Dicke model of 5 + 10 + 5 qubits with a direct dipole coupling

Qubits with Pauli matrices X, Y, Z form groups of N = 5, 10 and 5, and Σₛ sums over group s. They couple to an untruncated mode through q = a + a† and yₛ = ΣₛXᵢ/√Nₛ. In units of a's quantum,
H = a†a + 0.125Σ₁Zᵢ + 0.25Σ₂Zᵢ + Σ₃Zᵢ + 0.2qy₁ + 0.5qy₂ + 0.5qy₃ − 0.1y₂².
Enclose the ground energy E over all spin sectors, and ⟨q²⟩.

Bounds are rounded outwards (lower ones down, upper ones up), and product states' energies are rounded up. Gaps come from the printed numbers.

With |A|² = A†A, a†a = |a − a†|²/4 + q²/4 − 1/2, so the commuting coordinates x = (q, y₁, y₂, y₃) have the potential xᵀKx/4, with K = [1, 0.4, 1, 1; 0.4, 0, 0, 0; 1, 0, −0.4, 0; 1, 0, 0, 0]. The qubits' splittings are Δ = 0.25, 0.5, 2. If each group were an oscillator (Holstein–Primakoff), the squared frequencies would be the eigenvalues of diag(1, 0.25, 0.5, 2)(K + diag(0, 0.25, 0.5, 2)), so z⁴ − 5.1125z³ + 2.025625z² + 1.952625z − 0.12675 = 0 and z ≈ −0.475, 0.0616, 0.947, 4.58. A negative root means that ⟨X⟩ = 0 is unstable at large N, so there is no estimate. A product state with ⟨X⟩ = 0.971, 0.974, 0.787, and each mode in its best Gaussian state, gives E ≤ −12.9006. Ritz's method on 3276 permutation-symmetric states about it gives E ≤ −12.9302, a gain of C ≈ 0.0296.

From below, subtract |A|²/4 for one operator A on each mode and each qubit, as if the ground state were a Gaussian in x.
For a: A = (a − a†) + 0.94q + 0.503y₁ + 1.117y₂ + 0.467y₃. Its commutator leaves (0.94 − 1)/2 = −0.03.
For a qubit of group 1: A = −icY + 1.025(X − y₁/√5) + (0.035q + 0.703y₁ − 0.417y₂ − 0.014y₃)/√5. Its own X has the weight 1.025 + (0.703 − 1.025)/5 = 0.9606, so c = 0.25/0.9606 ≈ 0.26025 makes the commutator supply 0.125Z. In the sum over the group, Σ(X − y/√N)² = N − y² and its cross terms cancel, so the group costs 5(c² + 1.025²)/4 ≤ 1.398.
For a qubit of group 2: A = −icY + 1.501(X − y₂/√10) + (0.099q − 0.529y₁ + 0.584y₂ − 0.037y₃)/√10. Its own X has the weight 1.501 + (0.584 − 1.501)/10 = 1.4093, so c = 0.5/1.4093 ≈ 0.35479, and the cost is 10(c² + 1.501²)/4 ≤ 5.9472.
For a qubit of group 3: A = −icY + 1.807(X − y₃/√5) + (0.323q − 0.14y₁ − 0.29y₂ + 1.744y₃)/√5. Its own X has the weight 1.807 + (1.744 − 1.807)/5 = 1.7944, so c = 2/1.7944 ≈ 1.1146, and the cost is 5(c² + 1.807²)/4 ≤ 5.6345.
Let W's rows be the linear forms in x that end each A. What is left of K is
K + diag(0, 1.025², 1.501², 1.807²) − WᵀW = [0.001045, 0.000166, 0.000469, 0.001861; 0.000166, 0.003966, −0.000364, −0.000472; 0.000469, −0.000364, 0.006267, −0.000109; 0.001861, −0.000472, −0.000109, 0.004059].
That is positive semidefinite, with the nonzero pivots 0.0010, 0.0039, 0.0060, 4.2e-4, so E ≥ −0.03 − 1.398 − 5.9472 − 5.6345 = −13.0097.

With more digits, and with parts of W left out:
restriction | lower bound | gap/C | time
no x in the mode's A (adiabatic) | −13.401 | 16 | 20 ms
W diagonal | −14.213 | 43 | 20 ms
no q in the qubits' A | −13.058 | 4.3 | 20 ms
no y in the mode's A | −13.394 | 16 | 20 ms
no restriction | −12.9947 | 2.2 | 20 ms

Re-optimized squares give H + 0.05q² ≥ −11.6439 and H − 0.01q² ≥ −13.3446. Subtracting E ≤ −12.9302 and dividing shows 25.726 ≤ ⟨q²⟩ ≤ 41.44 in the ground state, where a's vacuum has 1.

With one thing changed, and C taken afresh in each row:
change | product state's ⟨X⟩ | its energy | oscillator estimate | E | gap/C
mode–qubit couplings × 0.25 | 0, 0, 0 | −8.2250 | −8.3102 | [−8.2846, −8.2828] | 0.031
× 0.5 | 0.474, 0.7, 0.166 | −8.373 | unstable | [−8.508, −8.465] | 0.47
× 0.75 | 0.891, 0.923, 0.524 | −9.730 | unstable | [−9.846, −9.778] | 1.4
× 1.5 | 0.995, 0.994, 0.952 | −24.2138 | unstable | [−24.2745, −24.2227] | 5.8
× 2 | 0.998, 0.998, 0.984 | −41.1333 | unstable | [−41.1738, −41.1369] | 10
each N × 4 | 0.971, 0.975, 0.787 | −51.587 | unstable | [−51.679, −51.616] | 2.2
each N × 20 | 0.971, 0.975, 0.787 | −257.917 | unstable | [−258.008, −257.946] | 2.1